A moment bootstrap for the spinless t–V model on the ladder with unequal legs at n = 1/2

Spinless fermions move on an infinite one-dimensional lattice with sites A and B in each cell. Each cell's bonds, with the far end's cell offset in brackets, are of three types:
  α (one leg): A–A(1), with t = 1, V = 1
  β (the other leg): B–B(1), with t = 0.3, V = 0.3
  γ (rungs): A–B, with t = 0.25, V = 0.25
Each site has three bonds.

  H = Σ_bonds [−t T_ij + V q_i q_j],

with T_ij = c†_i c_j + h.c. and q_i = n_i − ½. There are n = 1/2 fermions per site, or 1 per cell, and e is the ground-state energy per site. Which families of operators raise the lower bound on e most?

Bounds on e are rounded outwards (lower ones down, upper ones up), and a tiny safety margin can shift even round values. Gaps and percentages come from the rounded bounds.

For any operators O_a, the matrix ⟨O_a† O_b⟩ is positive semidefinite. The expectation values (moments) of a ground state averaged over the symmetries of H, particle–hole included, obey this. So the least energy of all symmetric moments that do, and that have the given density, is a lower bound, which a sum of squares certifies. Sites are named by position, so B1 is site B of cell 1. The equations of motion
  [c(A1), H] = −[c(A0) + c(A2)] − 0.25 c(B1) + [q(A0) + q(A2)] c(A1) + 0.25 q(B1) c(A1),
  [c(B1), H] = −0.3 [c(B0) + c(B2)] − 0.25 c(A1) + 0.3 [q(B0) + q(B2)] c(B1) + 0.25 q(A1) c(B1)
suggest which O to try.

Positive density matrices on single bonds, kept throughout, give e ≥ −0.96876. At that optimum the amplitudes g = ⟨c†_i c_j⟩ around site A have Σg² = 3 × 0.500² ≈ 0.750, above Pauli's limit ⟨n⟩(1 − ⟨n⟩) = 0.500 × 0.500 ≈ 0.250. Operators are taken from windows: those of radius 0 to 12, counted in bonds, around the sites A0 A1 A2 A3 A4 A5 A6 A7 hold 8, 18, 22, 26, …, 58 and 62 sites. Taking as O every c_i and c†_i in the largest window gives −0.61663. With windows of radius 0, 1, 2, 3, 5, 8 and 12 this bound is −0.79540, −0.62382, −0.62117, −0.61960, −0.61785, −0.61690 and −0.61663.

Upper bounds come from trial states. Uncorrelated sites, filled at random, have energy 0. A Hartree–Fock state in a doubled cell (densities that differ by up to 0.38 on equivalent sites) gives e ≤ −0.48882. Matrix-product states of bond dimension 16, 40 and 100 give e ≤ −0.49408, −0.49542 and −0.49563. A gap is the distance from a lower bound to −0.49563, relative to the energy 0.49563 gained over the uncorrelated sites.

Each round now tries every remaining family and keeps the best. One-site operators fill the window of radius 7, and the others that of radius 6, which has 54 bonds. Here a pair i, j is a bond; l is two bonds from i. Adjoints are included. The 6-site ρ is the density matrix of the sites A0 A1 B1 A2 B2 A3. A ground state also has ⟨[H, O]⟩ = 0, which is tried for number-conserving O of low degree whose equation needs no new moments. Each entry is the rise of the rounded lower bound, in percent of the distance 0.12100 from −0.61663 to the upper bound, and 0 stands for anything under 0.05.
family | new moments at first | round 1 | round 2 | round 3 | round 4
{n_i, c†_i c_j} | 261 | 71.6 | 1.4 | 0.5 | 0.5
c_i c_j | 104 | 0 | 0 | 0 | 0
q_i c_j | 318 | 86.8 | kept | kept | kept
c†_i c_l | 332 | 0 | 0 | 0 | 0
c_i c_l | 172 | 0 | 0 | 0 | 0
6-site ρ | 132 | 66.6 | 3.2 | kept | kept
⟨[H, O]⟩ = 0 | 0 | no equations | 0.6 | 0.5 | kept
Once q_i c_j is in, the gain from ⟨[H, O]⟩ = 0 grows from 0% to 0.6%. Most of what {n_i, c†_i c_j} offered in round 1 is also supplied by q_i c_j. Most of what 6-site ρ offered in round 1 is also supplied by q_i c_j.

In the ladder each row adds to those above it. The last columns are some uncertified means at one optimum. Sums and limits use their unrounded values.
added | moments | largest matrix | seconds for this solve alone | lower bound | gap | T_ij on α | q_i q_j on α | T_ij on β | T_ij on γ | q_i q_j on γ | Σg² | Pauli's limit
bonds only | 6 | 2 | <0.1 | −0.96876 | 95% | 1.000 | −0.250 | 1.000 | 1.000 | −0.250 | 0.750 | 0.250
c_i | 50 | 62 | <0.1 | −0.61663 | 24% | 0.627 | −0.250 | 0.618 | 0.133 | −0.250 | 0.201 | 0.250
q_i c_j | 368 | 170 | 0.8 | −0.51156 | 3.2% | 0.605 | −0.151 | 0.598 | 0.106 | −0.065 | 0.186 | 0.250
6-site ρ | 482 | 170 | 1 | −0.50766 | 2.4% | 0.606 | −0.143 | 0.597 | 0.113 | −0.056 | 0.187 | 0.250
⟨[H, O]⟩ = 0 | 482 | 170 | 0.9 | −0.50704 | 2.3% | 0.608 | −0.139 | 0.599 | 0.109 | −0.058 | 0.188 | 0.250
{n_i, c†_i c_j} | 725 | 170 | 2 | −0.50649 | 2.2% | 0.608 | −0.137 | 0.595 | 0.119 | −0.057 | 0.189 | 0.250
all the others at once | 1412 | 291 | 10 | −0.50438 | 1.8% | 0.610 | −0.134 | 0.595 | 0.118 | −0.054 | 0.189 | 0.250

From the bound −0.50649 after round 4, leaving out c_i costs 0.01927; q_i c_j costs 0.00966; 6-site ρ costs 0.00269; ⟨[H, O]⟩ = 0 costs 0.00057; {n_i, c†_i c_j} costs 0.00055.

The gap 0.00875 of the best bound splits among the terms of H by the difference of their uncertified means:
term | coefficient per site | mean in the bound | in the best trial state | part of the gap
T_ij on α bonds | −0.5 | 0.6097 | 0.6148 | −0.0026
q_i q_j on α bonds | 0.5 | −0.1341 | −0.1238 | 0.0052
T_ij on β bonds | −0.15 | 0.5945 | 0.6019 | −0.0011
q_i q_j on β bonds | 0.15 | −0.1451 | −0.1250 | 0.0030
T_ij on γ bonds | −0.125 | 0.1181 | 0.1103 | 0.0010
q_i q_j on γ bonds | 0.125 | −0.0541 | −0.0280 | 0.0033

Result: −0.50438 ≤ e ≤ −0.49563, a gap of 1.8%. The best mean-field energy found, −0.48882, is too high by 0.00681 to 0.01556.